The order of the low levels of LiHeH₂⁵⁺ (line, R = 1.25 bohr)

Two electrons move in the continuum around fixed nuclei: Li, H(1), H(2) and He lie on a line in that order, with spacing R, where R = 1.25. In atomic units Ĥ = h₁ + h₂ + 1/r₁₂, with h = −∇²/2 − 3/r_Li − 1/r_H(1) − 1/r_H(2) − 2/r_He. Energies omit the nuclear repulsion, 1/1.25 + 2/1.25 + 3/1.25 + 2/2.5 + 3/2.5 + 6/3.75 = 8.4. The point group is C∞v, of whose rotations about the z axis only multiples of 45° are used to sort the states. Levels are numbered 1¹Σ⁺, 2¹Σ⁺, … in each sector. How much of their order can be proved?

Bounds are rounded outwards (lower ones down, upper ones up). Gaps come from the printed numbers.

The states of h below −1.48 are counted by the eigenvalues above 1 of its Birman–Schwinger kernel. Expanding that in 1540 Sturmians, with a bound on the rest, shows that eigenvalue number 18 is at most 0.976, so there are only 17: 7×σ + 4×π + δ. Gaussian orbitals |i⟩ approximate those, and 3×σ + 2×π more allow for correlation. Bounds on their residuals prove h ≥ Σ eᵢ|i⟩⟨i| − 1.48(1 − P), where P projects on all 24. These are the main ones used below, with their radius about the centre of charge, their mean inverse distance from each kind of centre (which shows where they sit) and their e:

orbital | √⟨r²⟩ | ⟨1/r_Li⟩ | ⟨1/r_H(1)⟩ | ⟨1/r_H(2)⟩ | ⟨1/r_He⟩ | e
1σ | 1.65 | 2.96 | 0.85 | 0.41 | 0.27 | −6.267
2σ | 1.80 | 0.38 | 0.67 | 1.13 | 1.46 | −4.223
3σ | 1.54 | 0.71 | 1.22 | 0.78 | 0.93 | −3.713
1π | 1.84 | 0.75 | 0.72 | 0.50 | 0.33 | −2.746
4σ | 1.8 | 0.64 | 0.83 | 1.06 | 0.85 | −2.653
5σ | 2.6 | 0.79 | 0.52 | 0.37 | 0.26 | −2.332
2π | 2.2 | 0.47 | 0.51 | 0.62 | 0.55 | −2.265
6σ | 2.7 | 0.44 | 0.50 | 0.49 | 0.44 | −1.961

Without repulsion a configuration has its bare energy, the sum of its e. A state with an electron outside P is only known to lie above −6.267 − 1.48 = −7.747, a ceiling on every bound from these orbitals. Bazley's projection restores part of the repulsion: by Cauchy–Schwarz, 1/r₁₂ is at least the operator that is (Q r₁₂ Q)⁻¹ on a set Q of configurations and 0 elsewhere, so that replacement lowers every level. Here Q holds all 576 products, and the true Ĥ in the same space gives upper bounds (52 s). Each gap is relative to the level's distance below the one-electron ion at −6.264.

level | leading configuration (uncertified) | its bare energy | lower | upper | gap
1¹Σ⁺ | (1σ)² 95% | −6.267 − 6.267 = −12.534 | −11.005 | −10.836 | 3.7%
1³Σ⁺ | 1σ 2σ 96% | −6.267 − 4.223 = −10.490 | −10.152 | −10.146 | 0.15%
2¹Σ⁺ | 1σ 2σ 93% | −6.267 − 4.223 = −10.490 | −10.145 | −10.135 | 0.26%
2³Σ⁺ | 1σ 3σ 93% | −6.267 − 3.713 = −9.980 | −9.422 | −9.405 | 0.54%
3¹Σ⁺ | 1σ 3σ 84% | −6.267 − 3.713 = −9.980 | −9.344 | −9.293 | 1.7%
1³Π | 1σ 1π 81% | −6.267 − 2.746 = −9.013 | −8.434 | −8.420 | 0.65%
1¹Π | 1σ 1π 72% | −6.267 − 2.746 = −9.013 | −8.411 | −8.393 | 0.85%
3³Σ⁺ | 1σ 4σ 94% | −6.267 − 2.653 = −8.920 | −8.399 | −8.363 | 1.7%
4¹Σ⁺ | 1σ 4σ 87% | −6.267 − 2.653 = −8.920 | −8.323 | −8.234 | 4.5%
2³Π | 1σ 2π 76% | −6.267 − 2.265 = −8.532 | −8.087 | −8.063 | 1.3%
4³Σ⁺ | 1σ 5σ 79% | −6.267 − 2.332 = −8.599 | −8.054 | −8.025 | 1.6%
2¹Π | 1σ 2π 64% | −6.267 − 2.265 = −8.532 | −8.053 | −8.013 | 2.3%
5¹Σ⁺ | 1σ 5σ 56% | −6.267 − 2.332 = −8.599 | −8.025 | −7.985 | 2.3%
5³Σ⁺ | 1σ 6σ 65% | −6.267 − 1.961 = −8.228 | −7.867 | −7.838 | 1.8%

The same calculation puts every other level at −7.836 or above, so exactly 5·1 + 2·2 + 5·3 + 2·6 = 36 states lie lower, counting each level's spin and spatial degeneracy. The proved order is 1¹Σ⁺ < 1³Σ⁺ < 2¹Σ⁺ < 2³Σ⁺ < 3¹Σ⁺ < 1³Π < {1¹Π, 3³Σ⁺} < 4¹Σ⁺ < 2³Π < {4³Σ⁺, 2¹Π, 5¹Σ⁺} < 5³Σ⁺, with overlapping enclosures in braces. Repulsion puts 2³Π below 5¹Σ⁺, although 1σ 2π starts 0.067 above 1σ 5σ.

Separate Temple–Lehmann bounds with correlated Gaussians narrow 1¹Σ⁺ to [−10.8502136, −10.8501688], 1³Σ⁺ to [−10.146361, −10.146191], 2¹Σ⁺ to [−10.13652, −10.13638], 3¹Σ⁺ to [−9.30016, −9.29978] and 1³Π to [−8.42394, −8.42197].

Where one configuration makes up at least half of both a triplet and a singlet of the same symmetry, the best of these enclosures test Hund's rule. The means are those of the pure configuration in each spin:

configuration | levels | ⟨r₁₂⟩ | ⟨1/r₁₂⟩ | singlet − triplet | lower level
1σ 2σ | 1³Σ⁺, 2¹Σ⁺ | 3.08, 3.06 | 0.368, 0.391 | [0.009671, 0.009981] | triplet
1σ 3σ | 2³Σ⁺, 3¹Σ⁺ | 2.24, 2.15 | 0.585, 0.722 | [0.10484, 0.12222] | triplet
1σ 1π | 1³Π, 1¹Π | 1.78, 1.70 | 0.680, 0.782 | [0.01097, 0.03094] | triplet
1σ 4σ | 3³Σ⁺, 4¹Σ⁺ | 2.47, 2.41 | 0.549, 0.657 | [0.040, 0.165] | triplet
1σ 2π | 2³Π, 2¹Π | 2.85, 2.83 | 0.445, 0.487 | [0.010, 0.074] | triplet
1σ 5σ | 4³Σ⁺, 5¹Σ⁺ | 1.92, 1.88 | 0.620, 0.745 | [0.000, 0.069] | undecided